Do 4pσ and 4dσ cross in BLi⁷⁺?

An electron in ℝ³ has H = −½Δ − 5/r_A − 3/r_B in atomic units, with A and B fixed R apart. In ξ = (r_A+r_B)/R and η = (r_B−r_A)/R, the level 4pσ has axial angular momentum m = 0, 2 nodes in ξ and one node in η, and 4dσ has m = 0, one node in ξ and 2 nodes in η (the names are those of the united atom). Are their energies E(R) ever equal?

Bounds are rounded outwards (lower ones down, upper ones up). The column "apart by at least" and the percentage come from the printed bounds.

4pσ starts from charge 8's 4p as −2 − 2R². 3sσ and 4pσ never cross, so at large R they end at −25/18 (n = 3 on A) and −25/32 (n = 4 on A), 4pσ with parabolic numbers n₁ = 2, n₂ = 1. There it is about −25/32 − 3/R + 18/(5R²).
4dσ starts from charge 8's 4d as −2 − (2/7)R². 2sσ, 3pσ and 4dσ never cross, so at large R they end at −25/8 (n = 2 on A), −25/18 (n = 3 on A) and −9/8 (n = 2 on B), 4dσ with parabolic numbers n₁ = 1, n₂ = 0. There it is about −9/8 − 5/R + 5/R².
These series put 4pσ lower at small R and 4dσ lower at large R.

With E = −2p²/R², 2r_Ar_B(H−E) is the sum of X = −∂(ξ²−1)∂ + p²(ξ²−1) − 8Rξ on ξ > 1 and Y = −∂(1−η²)∂ + p²(1−η²) − 2Rη on |η| < 1. 4pσ pairs X's third eigenvalue α with Y's second β, and 4dσ the second with the third. As α + β grows with p and vanishes at the level, a level is above a trial energy exactly when its α + β > 0 there. On Laguerre and Legendre series, X and Y are diagonal plus a sum of squares. Dropping the squares beyond a cut gives exact floors under α and β, and zeroing the coefficients beyond it gives ceilings.
At R = 0.5 and p = 0.515, 4pσ has α ≤ −2.35 and β ≤ 2.21, so α + β ≤ −0.14; 4dσ has α ≥ −6.01 and β ≥ 6.14, so α + β ≥ 0.13. So 4pσ < −2(0.515/0.5)² < 4dσ.
At R = 0.8 and p = 0.83, 4pσ has α ≥ −2.3 and β ≥ 2.5, so α + β ≥ 0.2; 4dσ has α ≤ −6.7 and β ≤ 6.4, so α + β ≤ −0.3. So 4dσ < −2(0.83/0.8)² < 4pσ.
Hence they cross between 0.5 and 0.8. At 0.8, cuts at N Laguerre and L Legendre terms give:
N | L | 4dσ | 4pσ | apart by at least | time
4 | 4 | [−2.327, −2.247] | [−2.148, −2.098] | 0.099 | 5 ms
5 | 6 | [−2.250, −2.249] | [−2.100, −2.099] | 0.149 | 5 ms

Bisecting [0.5, 0.8], with cuts that enclose each level to 1/30 of their difference before rounding:
R | 4pσ | 4dσ | lower | N, L (each the larger of the two levels')
0.6 | [−2.154, −2.153] | [−2.134, −2.132] | 4pσ | 5, 5
0.7 | [−2.131, −2.129] | [−2.190, −2.188] | 4dσ | 5, 5
0.65 | [−2.143, −2.142] | [−2.160, −2.159] | 4dσ | 5, 6
0.62 | [−2.1494, −2.1492] | [−2.1435, −2.1433] | 4pσ | 5, 6
0.64 | [−2.1449, −2.1447] | [−2.1544, −2.1541] | 4dσ | 5, 6
0.63 | [−2.1472, −2.1470] | [−2.1489, −2.1488] | 4dσ | 6, 6
0.625 | [−2.1483, −2.1481] | [−2.1462, −2.1461] | 4pσ | 6, 6
0.628 | [−2.14755, −2.14754] | [−2.14774, −2.14773] | 4dσ | 7, 7
0.626 | [−2.1481, −2.1479] | [−2.1467, −2.1466] | 4pσ | 6, 6
A crossing lies in [0.626, 0.628], a range of 0.32%. The product RE falls as R grows, by the virial theorem, so the energy there is between 0.628×(−2.1476)/0.626 ≥ −2.155 and 0.626×(−2.1479)/0.628 ≤ −2.141, using long cuts for 4pσ's floor at 0.628 and its ceiling at 0.626.

There, uncertified, 4pσ has kinetic energy 2.01, ⟨ξ⟩ = 3.28 and ⟨η⟩ = −0.22 in its eigenfunctions of X and Y, and 4dσ has 2.49, 3.46 and −0.06, so the slopes differ by 0.48/0.626 ≈ 0.77. Both have m = 0, yet the non-crossing rule fails, because α is a further conserved quantity: about −2.33 for 4pσ and −6.24 for 4dσ.

Since RE falls, on a stretch [x, y] the difference 4pσ − 4dσ is at least (y × 4pσ's floor at y − x × 4dσ's ceiling at x)/y:
on [1.21, 1.5], (1.21×2.43 − 1.5×1.86)/1.5 ≥ 0.100;
on [1.05, 1.21], (1.05×2.38 − 1.21×1.96)/1.21 ≥ 0.105;
on [0.94, 1.05], (0.94×2.32 − 1.05×2.02)/1.05 ≥ 0.0569;
on [0.866, 0.94], (0.866×2.28 − 0.94×2.06)/0.94 ≥ 0.0405;
on [0.814, 0.866], (0.814×2.25 − 0.866×2.08)/0.866 ≥ 0.0348;
on [0.8, 0.814], (0.8×2.24 − 0.814×2.1)/0.814 ≥ 0.101.
That excludes a crossing from 0.8 to 1.5.